Raising a lower bound for paired electrons, a few operators at a time: 4 electrons in 4 orbitals of the cation C=N[CH2+] with its C3–H6 and C3–H7 bonds stretched to 2.65 Å

The cation C₂H₄N⁺ (SMILES C=N[CH2+], with its heavy atoms numbered from the left), with its C3–H6 and C3–H7 bonds stretched from 1.09 to 2.65 Å. We keep 4 electrons in 4 localized RHF/def2-SVP orbitals, and freeze the other 18. Filled in the mean field: 1 = sp(C3), 2 = σ(H6–C3–H7). Empty: 3 = p(C3), 4 = s(H6) + s(H7).

We keep only the states in which every orbital is empty or holds a pair (seniority zero), so that each orbital is a pseudospin. Let b_p remove the pair from orbital p, and n_p = b_p†b_p. Operators on different orbitals commute, b_p b_p = 0 and b_p b_p† = 1 − n_p. Then H = Σ ε_p n_p + Σ_(p<q) [V_pq n_p n_q + K_pq (b_p†b_q + b_q†b_p)], where ε is the energy of a pair, V the repulsion of two pairs and K the exchange integral. It is defined by these rounded values, in millihartree, and any others are zero.
ε1 = −3142, ε2 = −2277, ε3 = −2313, ε4 = −2016
V12 = 1049, V13 = 1717, V14 = 923, V23 = 987, V24 = 933, V34 = 905
K12 = 33, K13 = 64, K14 = 32, K23 = 77, K24 = 164, K34 = 68

E₀ is the lowest energy of this H for 2 pairs. Leaving out states can only raise the energy, so a lower bound for this H is not one for the whole active space. ⟨H⟩ is linear in the moments, the expectation values of normal-ordered products. As H is real, we can take the state to be real, so that a product and its adjoint have the same moment. Minimizing ⟨H⟩ over all values of the moments that meet a chosen set of necessary conditions is a semidefinite program, and gives a lower bound (the moment or sum-of-squares hierarchy, or bootstrap).

The conditions that we impose are:
- Products of occupations have the moments of some probability distribution over determinants with 2 pairs. Any other moment has the box bounds ±0.5.
- The square O†O has ⟨O†O⟩ ≥ 0 for every real combination O of the operators in a chosen basis, so that their moment matrix ⟨A†B⟩ is positive semidefinite. The basis can hold products of b, b† and n on up to two orbitals. The matrix has a block for each change in the number of pairs: b (with nb), b† (with nb†), b†b (with 1, n and nn), bb and b†b†. A moment enters the program when it first appears in H or in a condition, so a larger basis can bring new unknowns. So we test a candidate on the known part of its matrix, leaving out the operators whose products with it are new moments.

This H is small enough to diagonalize, so we do that first. To make a trial state, we take the main kets of the exact lowest state, and optimize and round their amplitudes. This trial state, which we don't normalize, gives an upper bound. Its kets list the orbitals that hold a pair.
ψ = 50|1 2⟩ − 33|1 4⟩ − 4|2 3⟩ + 3|3 4⟩ − 2|1 3⟩
Its energy is U ≈ −4485.909, and its correlation energy, counted from its first ket, is 116. The orbitals hold 1.99, 1.39, 0.02 and 0.61 electrons, each rounded separately. By the gap we mean U minus the lower bound, and by a gain or loss a rise or fall of the lower bound. We also use E₀ to judge our progress and decide when to stop.

We start with an empty basis. The bound is then −4808.

At each step we look for single operators or small groups that would rule out the current minimizer, and shortlist them, mainly by cheap estimates that use ψ. We try each candidate by solving again, and keep the one that raises the bound most per operator. Those that we show or work through are picked afterwards: the winner, and a sample that favours large gains and violations. Choices are made before rounding, and ties or very near ties are broken arbitrarily. Gains, losses and computed bounds follow from the rounded gaps, so a very small gain or loss shows as zero. Moments, matrix entries, weights and other diagnostics are each rounded from unrounded values, so they can disagree in the last digits, or show as zero when small. Numbers are computed in floating point unless they are called proved. Proved bounds are rounded outwards, and the windows between them come from the printed numbers, as do percentages. By the minimizer we mean the optimal moments, taken near their analytic centre if they aren't unique.

The dual solution is a certificate: it writes ⟨H⟩ as the bound plus nonnegative terms, such as weighted squares. A term's slack is its value in ψ, so the slacks add up to the gap and show where the bound, or ψ, falls short. In a tight certificate, an operator's square can therefore have a large weight only if the operator nearly annihilates ψ. A certificate's split into squares isn't unique, so squares that we quote in different places can come from different splits.

Step 1. The gap is 322. We try 22 candidates, and show 7.
Terms with most slack, taking at most one from each block: 154(0.5 + ⟨b2†b3⟩) has 73; 136(0.5 + ⟨b3†b4⟩) has 70.
(a) The minimizer has ⟨b1†b2⟩ = −0.5 (0.00 in ψ; coefficient 66 in ⟨H⟩, counting every term with this moment), ⟨b2†b3⟩ = −0.5 (−0.03 in ψ; coefficient 154 in ⟨H⟩), ⟨b1†b3⟩ = −0.5 (−0.08 in ψ; coefficient 128 in ⟨H⟩), ⟨n1⟩ = 1, ⟨n2⟩ = 1 and ⟨n3⟩ = 0. For O = b1† + b2† + 0.6 b3†,
⟨O†O⟩ = [1 − ⟨n1⟩] + [1 − ⟨n2⟩] + 0.36[1 − ⟨n3⟩] + 2⟨b1†b2⟩ + 1.2⟨b1†b3⟩ + 1.2⟨b2†b3⟩ = 0.00 + 0.00 + 0.36 − 1.00 − 0.60 − 0.60 = −1.84, against 0.54 in ψ.
Adding b1†, b2† and b3† would constrain ⟨b2†b3⟩, ⟨b1†b3⟩ and ⟨b1†b2⟩, whose box-bound terms have slack 73 + 53 + 33 = 159. They gain 128.
(b) The minimizer has ⟨b3†b4⟩ = −0.5 (0.02 in ψ; coefficient 136 in ⟨H⟩), ⟨n4⟩ = 0 and ⟨b2†b4⟩ = −0.5. For O = b3 + b4 + 0.6 b2,
⟨O†O⟩ = ⟨n3⟩ + ⟨n4⟩ + 0.36⟨n2⟩ + 2⟨b3†b4⟩ + 1.2⟨b2†b3⟩ + 1.2⟨b2†b4⟩ = 0.00 + 0.00 + 0.36 − 1.00 − 0.60 − 0.60 = −1.84, against 0.01 in ψ.
Adding b2, b3 and b4 would constrain ⟨b2†b3⟩, ⟨b3†b4⟩ and ⟨b2†b4⟩, whose box-bound terms have slack 73 + 70 + 13 = 156. They gain 198.
Gains from other candidates: the constant and b2†b3 → 67; b3†b2 and n3 → 68; b4†b3 and n4 → 68; b1†, b2† and b4† → 119; b1†, n1b2† and n2b1† → 33.
We keep b2, b3 and b4. To see why b4 and b2 go together, note that b4|1 4⟩ = b2|1 2⟩. These kets have amplitudes −33 and 50 in ψ, so they cancel in b4 + 0.66 b2. Its square averages to less than 0.0001 in ψ, against 0.30 for b4 alone. The new certificate has b2 in the square of b4 + 0.68 b2 + 0.47 b3, with weight 243, and its cross terms with b2 supply all of the coefficient 154 of ⟨b2†b3⟩ in ⟨H⟩.

Step 2. The gap is 123.9. We try 22 candidates.
The off-diagonal moments that lower the minimizer's energy most, relative to ψ, are ⟨b1†b3⟩ = −0.5 (−0.08 in ψ; coefficient 128 in ⟨H⟩), ⟨b1†b2⟩ = −0.5 (0.00 in ψ; coefficient 66 in ⟨H⟩) and ⟨b1†b4⟩ = −0.5 (0.00 in ψ; coefficient 64 in ⟨H⟩).
As a check, we then solve for each operator not yet in block b, with these gains: b1 → 111.4; n1b2 → 0.0; n1b3 → 0.0; n1b4 → 0.0; n2b1 → 0.0; n2b3 → 0.0; n2b4 → 0.0; n3b1 → 0.0; n3b2 → 0.0; n3b4 → 0.0; n4b1 → 0.0; n4b2 → 0.0; n4b3 → 0.0.
The best of these is also the best of our candidates. We keep b1. Note that b3|2 3⟩ = b1|1 2⟩. These kets have amplitudes −4 and 50 in ψ, so they cancel in b3 + 0.08 b1. Its square averages to 0.0011 in ψ, against 0.0080 for b3 alone. The new certificate has b1 in the square of b3 + 0.5 b4 + 0.37 b2 + 0.13 b1, with weight 490, and its cross terms with b1 supply all of the coefficient 128 of ⟨b1†b3⟩ in ⟨H⟩.

In tables, O combines the new operators, and perhaps some already in the basis, so that its square has a negative average at the minimizer.

Step 3. The gap is 12.50. We try 22 candidates, and show 10.
Terms with most slack: 18(0.5 + ⟨b1†b2⟩) has 9.3; the square of b4 + 0.66 b2 + 0.11 b1 + 0.07 b3 with weight 242 has 2.8.
The minimizer has ⟨b1†b2⟩ = −0.5 (0.00 in ψ; coefficient 66 in ⟨H⟩), ⟨n1⟩ = 1, ⟨n2⟩ = 0.74 and ⟨n1n2⟩ = 0.74. For O = b1† + 0.5 b2† + 0.5 n1b2†,
⟨O†O⟩ = [1 − ⟨n1⟩] + 0.25[1 − ⟨n2⟩] + 0.25[⟨n1⟩ − ⟨n1n2⟩] + 2⟨b1†b2⟩ + 0.5[⟨n1⟩ − ⟨n1n2⟩] = 0.00 + 0.07 + 0.07 − 1.00 + 0.13 = −0.73, against 0.31 in ψ.
Adding b1†, b2† and n1b2† would constrain ⟨b1†b2⟩, whose box-bound term has slack 9.3. They gain 8.61.
Other candidates:
add | O | ⟨O†O⟩ | in ψ | gain
1, b1†b2, n1n2 | b1†b2 − 0.4 n1n2 + 0.6 | −0.48 | 0.15 | 8.60
n1, b1†b2 | b1†b2 + 0.4 n1 | −0.24 | 0.17 | 7.91
b2†b1, n2, n1n2 | n2 + 0.9 b2†b1 − 0.7 n1n2 | −0.62 | 0.32 | 8.61
n1b2 | b2 − 0.9 n1b2 + 0.4 b1 | −0.23 | 0.17 | 7.91
b1†, b2† | b1† + 0.8 b2† | −0.63 | 0.21 | 8.61
b1†, b2†, n2b1† | b2† + 0.8 b1† + 0.8 n2b1† | −1.3 | 0.32 | 8.61
b1†, n1b2†, n2b1† | n1b2† + 0.8 b1† + 0.8 n2b1† | −1.3 | 0.32 | 8.61
b2†, n2b1† | n2b1† + 0.8 b2† | −0.63 | 0.20 | 8.61
n1b2†, n2b1† | n2b1† + 0.8 n1b2† | −0.63 | 0.20 | 8.61
We keep n1b2. Note that n1b2|1 2⟩ = b2|1 2⟩. So this ket of ψ is annihilated by n1b2 − b2. Its square averages to 0.0044 in ψ, against 0.69 for n1b2 alone. The new certificate has n1b2 in the square of b2 − n1b2 + 0.09 b1, with weight 101.

If a square averages to −v at the minimizer, forcing it up to zero should raise the bound by about kv²/2, where k is its stiffness. A new operator often gains more than that, since it allows other squares too. One extra solve gives the stiffness of every square: 1/k = gᵀ(∇²Φ)⁻¹g, where g is the gradient of that average with respect to the independent moments, and Φ = −μ Σ log det is the interior-point solver's barrier, summed over the blocks and scalar inequalities, at the central path's point with μ = gap/200. These estimates can be a poor guide, so we leave them out at steps where box bounds account for much of the gap, and out of a step's table, or its set of worked examples, if that has an estimate far above the gap.

Step 4. The gap is 4.59. We try 22 candidates, and show 10.
(a) The minimizer has ⟨n1b2†b3⟩ = −0.0334 (−0.028 in ψ; coefficient 0 in ⟨H⟩), ⟨n2n3⟩ = 0.0079 (0.0044 in ψ), ⟨n2⟩ = 0.7014, ⟨n3⟩ = 0.008, ⟨n1n2⟩ = 0.6935, ⟨b2†b3⟩ = −0.0264 and ⟨n1n2n3⟩ = 0. For O = b2 − n1b2 − 0.8 b3 − 0.8 n3b2,
⟨O†O⟩ = ⟨n2⟩ + ⟨n1n2⟩ + 0.64⟨n3⟩ + 0.64⟨n2n3⟩ − 2⟨n1n2⟩ − 1.6⟨b2†b3⟩ − 1.6⟨n2n3⟩ + 1.6⟨n1b2†b3⟩ + 1.6⟨n1n2n3⟩ = 1.4051 (diagonal) − 1.4108 (cross terms) = −0.0057, against 0.0053 in ψ.
Adding n3b2 would bring in the new moments ⟨n3b1†b2⟩ and ⟨n3b2†b4⟩, and give the enlarged matrix the lowest eigenvalue −0.0021, whose eigenvector's square has stiffness 630000, which suggests a gain of 1.4. It gains 1.22.
(b) The minimizer has ⟨b1†b2⟩ = −0.09 (0.00 in ψ; coefficient 66 in ⟨H⟩), ⟨b1†b4⟩ = −0.05 (0.00 in ψ; coefficient 64 in ⟨H⟩), ⟨n1⟩ = 0.99, ⟨n1n4⟩ = 0.30 and ⟨n1b2†b4⟩ = −0.45. For O = b1† + 0.9 n1b2† + 0.6 n1b4†,
⟨O†O⟩ = [1 − ⟨n1⟩] + 0.81[⟨n1⟩ − ⟨n1n2⟩] + 0.36[⟨n1⟩ − ⟨n1n4⟩] + 1.8⟨b1†b2⟩ + 1.2⟨b1†b4⟩ + 1.08⟨n1b2†b4⟩ = 0.01 + 0.24 + 0.25 − 0.16 − 0.06 − 0.49 = −0.21, against 0.010 in ψ.
Adding b1†, n1b2† and n1b4† would give eigenvalue −0.10 and stiffness 1600, so we expect 8.0, except that a gain can't exceed the gap. They gain 3.43.
Gains from other candidates: the constant, b1†b2 and n1n2 → 0.69; n1b4 → 0.21; n2b3 → 0.68; b1†, b2† and b4† → 3.48; b1†, b2† and n1b4† → 3.43; b1†, b4† and n1b2† → 3.37; b1†, n1b2† and n1b3† → 1.20; b1†b2† and b1†b3† → 1.33.
We keep n3b2. The new certificate has n3b2 in the square of n1b2 + 0.99 n3b2 − 0.99 b2 + 0.16 b3, with weight 752.

Step 5. The gap is 3.37. We try 22 candidates, and show 10.
The minimizer has ⟨b1†b4⟩ = −0.101 (0.00 in ψ; coefficient 64 in ⟨H⟩), ⟨n1⟩ = 1.00, ⟨n4⟩ = 0.305 and ⟨n1n4⟩ = 0.305. For O = b1†b4 + 0.1 n1,
⟨O†O⟩ = [⟨n4⟩ − ⟨n1n4⟩] + 0.01⟨n1⟩ + 0.2⟨b1†b4⟩ = 0.0000 + 0.0100 − 0.0202 = −0.0102, against 0.012 in ψ.
Adding n1 and b1†b4 would give eigenvalue −0.010 and stiffness 7900, so we expect 0.40. They gain 0.50.
Other candidates:
add | lowest eigenvector of the enlarged matrix | eigenvalue −v | eigenvector's square in ψ | k | kv²/2 | gain
1, b1†b4, b4†b2 | b1†b4 + 0.09 b4†b2 + 0.1 | −0.014 | 0.015 | 4200 | 0.41 | 0.64
n1, b1†b4, b4†b2 | b1†b4 + 0.1 n1 + 0.09 b4†b2 | −0.014 | 0.015 | 4300 | 0.42 | 0.64
n1, b1†b4, n4 | b1†b4 + 0.1 n1 − 0.1 n4 | −0.014 | 0.015 | 4300 | 0.42 | 0.64
n1, b1†b4, n1n4 | b1†b4 + 0.1 n1 − 0.1 n1n4 | −0.014 | 0.015 | 4300 | 0.42 | 0.64
n1b4 | 0.8 b4 − 0.5 n1b4 + 0.09 n1b2 + 0.09 b2 + … | −0.0061 | 0.0081 | 23000 | 0.43 | 0.55
n4b1 | 0.8 b4 + 0.5 n1b2 + 0.1 b1 − 0.1 n4b1 | −0.0031 | 0.011 | 24000 | 0.12 | 0.04
b1†, b2†, b4† | 0.8 b1† + 0.5 b2† + 0.4 b4† | −0.062 | 0.0083 | 1100 | 2.1 | 2.54
b1†, b2†, n1b4† | 0.8 b1† + 0.5 b2† + 0.4 n1b4† | −0.062 | 0.0090 | 990 | 1.9 | 2.49
b1†, n1b2†, n1b4† | 0.8 b1† + 0.5 n1b2† + 0.4 n1b4† | −0.062 | 0.0083 | 990 | 1.9 | 2.49
We keep b1†, b2† and b4†. Note that b2†|1 4⟩ = b4†|1 2⟩. These kets have amplitudes −33 and 50 in ψ, so they cancel in b2† + 0.66 b4†. Its square averages to 0.0016 in ψ, against 0.30 for b2† alone. The new certificate has b4† in the square of b1† + 0.57 b2† + 0.4 b4†, with weight 54, and its cross terms with b4† supply 44 of the coefficient 64 of ⟨b1†b4⟩ in ⟨H⟩.

Step 6. The gap is 0.834. We try 22 candidates, and show 8.
Slack in each block or other part of the certificate, leaving out any that rounds to zero: determinants 0.11, b 0.22, b† 0.50.
Terms with most slack: the square of b1† + 0.57 b2† + 0.4 b4† with weight 54 has 0.50; the square of n1b2 + 0.94 n3b2 + 0.67 b4 + 0.65 b3 + … with weight 276 has 0.18; 46⟨n3n4⟩ has 0.11.
(a) The minimizer has ⟨n1n3⟩ = 0.0056 (0.001 in ψ), ⟨n1⟩ = 1.00, ⟨n3⟩ = 0.0092 and ⟨b1†b3⟩ = −0.087. For O = b3 − 0.7 n1b3 + 0.1 b1,
⟨O†O⟩ = ⟨n3⟩ + 0.49⟨n1n3⟩ + 0.01⟨n1⟩ − 1.4⟨n1n3⟩ + 0.2⟨b1†b3⟩ = 0.0092 + 0.0027 + 0.0100 − 0.0078 − 0.0174 = −0.0033, against 0.00041 in ψ.
Adding n1b3 would bring in the new moment ⟨n1b3†b4⟩, and give eigenvalue −0.0025 and stiffness 41000, so we expect 0.13. It gains 0.131.
(b) The minimizer has ⟨n1⟩ = 0.9964. For O = b1† + 0.1 b3†,
⟨O†O⟩ = [1 − ⟨n1⟩] + 0.01[1 − ⟨n3⟩] + 0.2⟨b1†b3⟩ = 0.0036 + 0.0099 − 0.0174 = −0.0039, against 0.00030 in ψ.
Adding b3† would give eigenvalue −0.0069 and stiffness 38000, so we expect 0.90, except that a gain can't exceed the gap. It gains 0.476.
Gains from other candidates: the constant, n1 and b3†b1 → 0.120; the constant and b1†b3 → 0.123; n1 and b1†b3 → 0.126; n1b4 → 0.057; n1b2† and n1b4† → 0.053; b1†b2† and b1†b3† → 0.094.
We keep b3†. Note that b1†|2 3⟩ = b3†|1 2⟩. These kets have amplitudes −4 and 50 in ψ, so they cancel in b1† + 0.08 b3†. Its square averages to 0.000036 in ψ, against 0.0069 for b1† alone. The new certificate has b3† in the square of b1† + 0.61 b2† + 0.43 b4† + 0.09 b3†, with weight 54.

Step 7. The gap is 0.358. We try 22 candidates, and show 8.
Slack by part: determinants 0.122, b 0.182, b† 0.054.
add | eigenvector | −v | in ψ | k | kv²/2 | gain
n1, b1†b2, b1†b4 | 0.9 b1†b4 + 0.4 b1†b2 + 0.017 n1 | −0.0031 | 0.00051 | 54000 | 0.26 | 0.119
b1†b2, b1†b4 | 0.9 b1†b4 + 0.5 b1†b2 | −0.0028 | 0.00017 | 60000 | 0.24 | 0.113
n1b3 | 0.9 n1b3 + 0.5 b3 + 0.05 n1b2 − 0.05 n3b2 + … | −0.0015 | 0.00003 | 68000 | 0.077 | 0.141
n2b3 | 0.7 b3 − 0.6 n2b3 + 0.3 b2 − 0.3 n3b2 + … | −0.00068 | 0.0011 | 520000 | 0.12 | 0.131
n3b4 | 0.8 n3b4 + 0.4 b4 + 0.4 n3b2 + 0.3 b2 + … | −0.0044 | 0.00033 | 24000 | 0.23 | 0.109
n4b1† | n4b1† + 0.1 b1† + 0.04 b4† | −0.0011 | 0.0044 | 68000 | 0.041 | 0.037
n3b2† | 0.7 n3b2† − 0.6 b1† + 0.3 b2† + 0.1 b4† + … | −0.0070 | 0.0025 | 1700 | 0.042 | 0.082
b1†b2†, b1†b4† | 0.9 b1†b2† + 0.5 b1†b4† | −0.0029 | 0.00017 | 58000 | 0.24 | 0.118
We keep n1b3.

With 11 operators added, the bound is −4486.126 and the gap is 0.217. We stop here, because little is left to gain in this way.

Gains from completing one block: b†b → 0.129; b → 0.127; b† → 0.129; bb → 0.078; b†b† → 0.122.
Putting every allowed operator into the basis would leave a gap of 0.088.

A cheaper search takes the candidate with the highest score per operator at each step, without trying the others. Let −v be the lowest eigenvalue that the candidate's block would have at the minimizer, and s the average in ψ of that eigenvector's square. From the same start, each score picks up to 11 operators, and stops sooner if it finds no candidate that fits. These are its picks, and the gap after each:
By the violation v: b1, b3 and b4 → 169.5; b2 → 12.50; b1†, b2† and n2b1† → 3.89; b4† → 1.111; n4b1† → 0.652; b3† → 0.216; n2b3† → 0.165.
By the relative violation v/(v + s): n2 and b2†b4 → 267.9; b2†b3 → 191.9; b4†b3 → 124.0; the constant and b1†b2 → 91.3; b1†b3 → 37.6; b2†b1 → 34.7; b4†b2 → 6.11; n2n4 → 3.86; n1n4 → 0.803.
By their product v²/(v + s): b1†, b2† and b4† → 203.0; b3† → 37.6; n3b4† and n4b3† → 23.26; b3†b2, n3 and b3†b4 → 4.05; n4b2 and n4b3 → 2.087.
The search above left 0.217 after 11 operators.

For a proof in whole numbers, we take the conditions that we chose, and leave out operators or split blocks wherever that loses little. We then search for whole numbers near their sum-of-squares certificate for 10⟨H⟩, by lattice reduction and simulated annealing, having found nothing good enough for 4⟨H⟩. Each Gram matrix Z below is given by its lower triangle. It is positive semidefinite, since in Gaussian elimination every pivot is positive, and so Σ Z_AB ⟨A†B⟩ ≥ 0.

n1b3: 9710
b2: −261 3284
b4: 0 1582 2377
b3: −2369 744 658 2364
n1b2: 574 −2229 0 −313 2240
n3b2: 304 −2220 0 −323 2219 2223
b1: −213 50 77 203 0 0 18
Pivots: 9710, 3277, 1613, 1577, 0.01, 14, 0.008

b1†: 5327
b2†: 280 81
b4†: 243 58 42
b3†: 437 26 22 36
Pivots: 5327, 66, 0.05, 0.01

Subtract the averages of all these from 10⟨H⟩. For example, these coefficients of 10⟨H⟩ split as follows:
⟨b1†b2⟩: 660 = 100 (b) + 560 (b†)
⟨b1†b3⟩: 1280 = 406 (b) + 874 (b†)
⟨b1†b4⟩: 640 = 154 (b) + 486 (b†)
⟨b2†b3⟩: 1540 = 1488 (b) + 52 (b†)
⟨b2†b4⟩: 3280 = 3164 (b) + 116 (b†)
⟨b3†b4⟩: 1360 = 1316 (b) + 44 (b†)
The part of the remainder that has only occupations is −5486 − 26111⟨n1⟩ − 25973⟨n2⟩ − 25458⟨n3⟩ − 22495⟨n4⟩ + 12708⟨n1n2⟩ + 12198⟨n1n3⟩ + 9230⟨n1n4⟩ + 12087⟨n2n3⟩ + 9330⟨n2n4⟩ + 9050⟨n3n4⟩ − 4438⟨n1n2n3⟩.
Its values on determinants are −44862 on n1n2, −44862 on n1n4, −44857 on n1n3, −44830 on n2n3, −44624 on n2n4 and −44389 on n3n4.
Every other moment cancels.
So E₀ ≥ −44862/10. The computed bound was −4486.126, so this shorter proof gives up 0.074.

With the trial state, we have proved −4486.200 ≤ E₀ ≤ −4485.909, a window of 0.291, or 0.25% of ψ's correlation energy. Our earlier diagonalization gave E₀ ≈ −4485.997, so the lower bound is off by 0.203 and the upper by 0.088.